Four spin-½ fermions in a double well, in one dimension

Four spin-½ fermions (ħ = m = 1) move in the continuum on the whole line, in the potential v(x) = −4/cosh²(x + 1) − 4/cosh²(x − 1). They have the Rydberg-dressed repulsion w(r) = 1/[1 + (r/2)⁶]. E is the lowest singlet.

Bounds, including those on v and orbital energies, are rounded outwards (lower ones down, upper ones up). Gaps come from the printed numbers.

Cutting the line at ±7 with Neumann conditions can only lower E, and v ≥ −0.001 outside. With one, two, three or four particles out there, their repulsion dropped and the rest bounded as below, the energy is at least −7.900 − 0.001 = −7.901, −6.312 − 2 × 0.001 = −6.314, −3.577 − 3 × 0.001 = −3.580 or −4 × 0.001 = −0.004. So a lower bound for |x| < 7 holds on the whole line, up to −7.901.

Inside the cuts, orbitals 1 to 6 have energies of at least −3.577, −2.924, −1.535, −0.560, −0.025, 0.052. Dropping w gives E ≥ −2 × 3.577 − 2 × 2.924 = −13.002.

A preliminary trial state gives E ≤ −8.89. Bazley's inequality w ≥ P[P(w + c)⁻¹P]⁻¹P − c holds for any projection P and shift c > 0. If P keeps the orbital products with energy under the cutoff −8.89 + 6c, all others stay at or above −8.89, and a finite matrix gives the bound. Projected singly, the pairs in the orbitals (1,1,2,2), even or odd under exchange, would trade means for harmonic means:
pair | number | ⟨w⟩ | 1/⟨1/(w + 0.2)⟩ − 0.2
(1,1) even | 1 | 0.881 | 0.785
(1,2) odd | 3 | 0.800 − 0.161 ≈ 0.639 | 0.478
(1,2) even | 1 | 0.800 + 0.161 ≈ 0.961 | 0.934
(2,2) even | 1 | 0.712 | 0.505
First order is about −13.002 + 0.881 + 3 × 0.639 + 0.961 + 0.712 ≈ −8.531. The cutoff −7.69 keeps 40 singlets and gives −8.929. The best trial state's main configurations in the first eight orbitals have these uncertified weights.
orbitals | energy | in that matrix's lowest state | in the best trial state (hard-wall orbitals)
(1,1,2,2) | −2 × 3.577 − 2 × 2.924 = −13.002 | 0.8234 | 0.8292
(1,2,2,3) | −3.577 − 2 × 2.924 − 1.535 = −10.960 | 0.1218 | 0.1148
(1,1,2,4) | −2 × 3.577 − 2.924 − 0.560 = −10.638 | 0.0476 | 0.0477
(2,2,3,3) | −2 × 2.924 − 2 × 1.535 = −8.918 | 0.0035 | 0.0033
(1,2,3,4) | −3.577 − 2.924 − 1.535 − 0.560 = −8.596 | 0.0019 | 0.0024
(1,1,3,3) | −2 × 3.577 − 2 × 1.535 = −10.224 | 0.0006 | 0.0007
(1,1,2,6) | −2 × 3.577 − 2.924 + 0.052 = −10.026 | 0.0002 | 0.0004
all others | – | 0.0010 | 0.0015

Rayleigh–Ritz with walls at ±7 gives upper bounds, and gaps are relative to w's effect, 4.11.
c | cutoff | Neumann states | lower | upper | gap | time
0.2 | −7.69 | 40 | −8.929 | −8.888 | 1.0% | 0.16 s
0.5 | −5.89 | 130 | −8.906 | −8.890 | 0.39% | 0.31 s
1 | −2.89 | 516 | −8.8950 | −8.8917 | 0.080% | 0.58 s
1.5 | 0.11 | 1465 | −8.89278 | −8.89207 | 0.017% | 3.2 s
With fewer states, Neumann cuts at ±2 give −9.786 inside but only −10.151 outside, and walls there give −7.764. Neumann cuts at ±4 give −8.895 inside and −7.941 outside, and walls there give −8.890. Altogether −8.89278 ≤ E ≤ −8.89207.

Other repulsions give:
w | E
0.1/[1 + (r/2)⁶] | [−12.55687, −12.55681]
0.25/[1 + (r/2)⁶] | [−11.90426, −11.90403]
0.5/[1 + (r/2)⁶] | [−10.8543, −10.8519]
1.5/[1 + (r/2)⁶] | [−7.1300, −7.1221]